Entropy of ternary arrays with restricted plaquette sums

Each site of the infinite square lattice holds 0, 1 or 2, and every 2×2 block must sum to 0, 1, 2, 3, 4 or 5. All such arrays have weight 1. Bound κ = lim Z^(1/N), where Z sums these weights on a rectangle of N sites with free boundaries. The entropy per site is ln κ.

Bounds are rounded outwards (lower ones down, upper ones up), and the gaps between them come from the printed numbers.

Let λₙ and μₙ be the growth factors of Z per row on an open strip and on a cylinder, with rows of n sites. Building Z column by column instead uses a matrix S that is symmetric, because the weights are mirror symmetric. Rayleigh's principle for S, with half of a strip as trial vector, gives κ^(n−m) ≥ λₙ/λₘ for odd m < n, and tr Sⁿ gives κⁿ ≤ μₙ for even n (Calkin–Wilf).

Each growth factor is the top eigenvalue of a transfer matrix T. Rows equivalent under spatial symmetry form one class, as do those joined by a slash, which continue alike. Entry (i, j) sums the weights of all rows of class j that can follow one of class i. Rows that are forbidden, or that nothing can follow, are left out.

Strip of 1, on 0, 1, 2: T = [1 1 1; 1 1 1; 1 1 1], so λ₁ = 3.
Strip of 2, on 00/01, 02/11, 12, 22: T = [3 3 2 1; 3 3 2 0; 3 3 0 0; 3 0 0 0] has the characteristic factor x⁴ − 6x³ − 15x² + 9x + 18, so λ₂ ≈ 7.7475. Closing it changes nothing, so μ₂ = λ₂.
Strip of 3, on 000/001/010/101, 002/011/102, 012, 020/111/202, 021/112, 022, 121/212, 122, 222: T = [5 6 2 3 4 2 2 2 1; 5 6 2 3 4 1 2 1 0; 5 6 1 3 2 1 0 0 0; 5 6 2 3 4 0 2 0 0; 5 6 1 3 2 0 0 0 0; 5 3 1 0 0 0 0 0 0; 5 6 0 3 0 0 0 0 0; 5 3 0 0 0 0 0 0 0; 5 0 0 0 0 0 0 0 0] maps (59, 56, 45, 54, 44, 24, 38, 22, 14) to (1241, 1181, 950, 1135, 926, 508, 793, 463, 295), so 793/38 ≤ λ₃ ≤ 508/24. Numerically, λ₃ ≈ 21.050.
Cylinder of 3, on 000/001, 002, 011, 012, 022, 111, 112, 122, 222: T = [4 3 3 6 3 1 3 3 1; 4 3 3 6 1 1 3 1 0; 4 3 3 6 2 1 3 2 0; 4 3 3 4 1 1 1 0 0; 4 1 2 2 0 0 0 0 0; 4 3 3 6 0 1 3 0 0; 4 3 3 2 0 1 0 0 0; 4 1 2 0 0 0 0 0 0; 4 0 0 0 0 0 0 0 0] maps (48, 44, 46, 36, 21, 42, 30, 17, 10) to (934, 848, 886, 699, 400, 810, 576, 328, 192), so 400/21 ≤ μ₃ ≤ 934/48. Numerically, μ₃ ≈ 19.337.
Cylinder of 4, on 0000/0001/0101, 0002/0102/0111, 0011, 0012, 0022, 0112, 0121, 0122, 0202/1111, 0212/1112, 0222, 1122, 1212, 1222, 2222: T = [7 12 4 8 4 8 4 8 3 8 4 4 2 4 1; 7 12 4 8 2 8 4 4 3 8 1 2 2 1 0; 7 12 4 8 3 8 4 6 3 8 2 3 2 2 0; 7 12 4 6 2 6 2 3 3 4 1 1 0 0 0; 7 6 3 4 1 2 2 2 0 0 0 0 0 0 0; 7 12 4 6 1 6 2 2 3 4 0 1 0 0 0; 7 12 4 4 2 4 1 2 3 2 1 0 0 0 0; 7 6 3 3 1 2 1 1 0 0 0 0 0 0 0; 7 12 4 8 0 8 4 0 3 8 0 0 2 0 0; 7 12 4 4 0 4 1 0 3 2 0 0 0 0 0; 7 3 2 2 0 0 1 0 0 0 0 0 0 0 0; 7 6 3 2 0 2 0 0 0 0 0 0 0 0 0; 7 12 4 0 0 0 0 0 3 0 0 0 0 0 0; 7 3 2 0 0 0 0 0 0 0 0 0 0 0 0; 7 0 0 0 0 0 0 0 0 0 0 0 0 0 0] maps (23, 21, 22, 17, 10, 17, 15, 9, 19, 14, 6, 8, 11, 5, 3) to (1215, 1107, 1154, 909, 513, 884, 781, 472, 1024, 737, 317, 421, 558, 268, 161), so 558/11 ≤ μ₄ ≤ 1024/19. Numerically, μ₄ ≈ 52.694.

Each eigenvalue lies between a Rayleigh quotient and the largest ratio (Tv)ᵢ/vᵢ of a positive vector (Collatz–Wielandt), and what follows uses those enclosures unrounded, or the exact values. The table takes the best m, and gives the least gap so far in ln κ over the entropy, Δ ≈ 0.990 per site.
n | m | κ ≥ | κ ≤ | gap/Δ | time
2 | 1 | 2.5824 | 2.7835 | 7.6% | <0.01 s
3 | 1 | 2.6489 | – | 5.0% | <0.01 s
4 | 3 | 2.6846 | 2.6943 | 0.36% | <0.01 s
5 | 3 | 2.6894 | – | 0.18% | <0.01 s
6 | 5 | 2.69177 | 2.69243 | 0.025% | 0.01 s
7 | 5 | 2.69213 | – | 0.011% | <0.01 s
8 | 7 | 2.692301 | 2.692350 | 0.0018% | 0.08 s
9 | 7 | 2.692329 | – | 0.00079% | 0.06 s
10 | 9 | 2.6923423 | 2.6923460 | 0.00014% | 0.7 s
11 | 9 | 2.6923445 | – | 5.6×10⁻⁵% | 0.6 s
12 | 11 | 2.69234547 | 2.69234575 | 1.1×10⁻⁵% | 10 s

Parity matters here: λ₃/λ₂ = 2.717 exceeds κ and μ₃^(1/3) = 2.6841 is below κ.

Altogether 0.99041273 ≤ ln κ ≤ 0.99041284. With activities exp(∓0.001) for state 2, μ₁₂ gives κ ≤ 2.69181220 and κ ≤ 2.69287965. By convexity, with κ ≥ 2.69234547, its share ρ of the sites obeys 0.19808 ≤ ρ ≤ 0.19839.